The saturation field of the spin-(½, 2, ½) Ising–Heisenberg chain of linked triangles with single-ion anisotropy

Each cell n ∈ ℤ has spins aₙ, bₙ and cₙ of lengths ½, 2 and ½ (ħ = 1), and

H = H₀ − h Sᶻ_total, with H₀ = Σₙ [aₙ·bₙ + bₙ·cₙ + aₙ·cₙ − 0.5 [cᶻₙaᶻₙ₊₁ + (bᶻₙ)²]].

Bracket h_sat, the least h at which the polarized state is a ground state.

Bounds and percentage ranges are rounded outwards (lower ends down, upper ends up). Excesses come from the printed numbers.

The polarized state has ⟨H₀⟩ = 2 × 1 + 1/4 − 0.5 × 1/4 − 0.5 × 4 = 0.125 per cell. A magnon (one spin lowered by a step) of momentum k costs an eigenvalue of h + T, where the Hermitian matrix T has

T_aa = −2.25, T_bb = 0.5, T_cc = −2.25, T_ab = 1, T_ac = 0.5, T_bc = 1.

At every k, det(h + T) = (h − 2.75)(h² − 1.25h − 2.875). The largest root in h is the same at every k (a flat band). Below it a magnon lowers the energy, so h_sat ≥ h₁ = 2.75.

For each spin let ν = s − Sᶻ and β = S⁺/√(2s). Then, summing the quadratic form over sites, H = const + β†(h + T)β + V, with

V = Σₙ [ν(aₙ)ν(bₙ) + ν(bₙ)ν(cₙ) + ν(aₙ)ν(cₙ) − 0.5 ν(cₙ)ν(aₙ₊₁) + (h − 1.5) ν(bₙ)(ν(bₙ) − 1)/4].

At h = 2.75, with |A|² = A†A, β†(h + T)β = Σₙ [(1/2) |a⁺ₙ + b⁺ₙ + c⁺ₙ|² + (5/16) |b⁺ₙ|²]. Magnons attract through ν(cₙ)ν(aₙ₊₁), so h₁ might not suffice.

N magnons that change H₀ by E prove h_sat ≥ −E/N. A site named twice is lowered twice. On Bloch sums of the magnon pairs a₁a₂, a₁c₂, c₁a₂ and c₁c₂ with momentum 0, H₀ changes by [[−4.5, 0.5, 0.5, 0], [0.5, −4.5, 0, 0.5], [0.5, 0, −5, 0.5], [0, 0.5, 0.5, −4.5]], with lowest level at most −5.6714, so h_sat ≥ 2.8357, above h₁. Each row below limits the span from the first magnon to the last, in sites ordered a₁, b₁, c₁, a₂, …, which cramps the larger N.

N | greatest span | states | momentum | mean span | h_sat ≥ | above h₁?
2 | 48 | 145 | 0 | 1.7 | 2.8697 | yes
3 | 24 | 877 | 0 | 5.1 | 2.8632 | yes
4 | 12 | 887 | 0 | 7.8 | 2.8770 | yes
5 | 8 | 559 | 0 | 7.1 | 2.5724 | no
6 | 6 | 283 | 0 | 5.4 | 1.7112 | no

The four magnons favour c₁a₂c₃a₄ (37%), c₁a₂a₃a₄ (8.9%) and c₁c₂c₃a₄ (8.9%), with the rest spread over other configurations. A matrix-product state of bond dimension 16 has ⟨H₀⟩ ≤ −2.76633 and ⟨Sᶻ⟩ ≥ 2.00000 per cell, which gives h_sat ≥ (0.125 + 2.76633)/(3 − 2.00000) ≥ 2.8913.

From above, H is the sum of the translates of

K = a₁·b₁ + b₁·c₁ + a₁·c₁ − (1/2) [cᶻ₁aᶻ₂ + (bᶻ₁)²] − h[(1/2) (aᶻ₁ + aᶻ₂) + bᶻ₁ + cᶻ₁],

whose polarized state lies below all its states with 1, 2, 3 and 4 magnons beyond h ≈ 5.4115, 2.844, 2.243 and 1.156 respectively (no larger number needs more than the highest of these), so h_sat ≤ 5.412. Longer runs of sites, and added terms that cancel between translates, give these upper bounds:

best cluster tried of each length | equal shares | best terms added | excess over 2.8913 | time
a₁…a₂ | 5.412 | 2.909 | 0.61% | 0.08 s
c₁…a₃ | 5.75001 | 2.909 | 0.61% | 0.1 s
a₁…c₂ | 2.906 | 2.905 | 0.47% | 0.4 s
a₁…a₃ | 4.146 | 2.8963 | 0.17% | 1 s
c₁…a₄ | 4.339 | 2.8958 | 0.16% | 5 s

So 2.8913 ≤ h_sat ≤ 2.8958, which exceeds h₁ by 5.1 to 5.4%. The lower bound comes from the matrix-product state, and the upper from the row c₁…a₄, by separate certificates that are not printed.

With coupling g on (bᶻₙ)², and 2, 3 and 4 magnons kept within spans of only 32, 16 and 10 sites, which can understate or hide their binding:

g | h₁ | reached at | from 2 to 4 magnons | best upper bound on c₁…a₄
−0.25 | 2.75 | every k | 2.8945 (N = 4) | 2.9070
−0.75 | 2.75 | every k | 2.8590 (N = 2) | 2.8919
−1 | 2.75 | every k | 2.8566 (N = 3) | 2.8899
−1.5 | 2.75 | every k | 2.8541 (N = 3) | 2.8879
−2 | 2.75 | every k | 2.8527 (N = 3) | 2.8869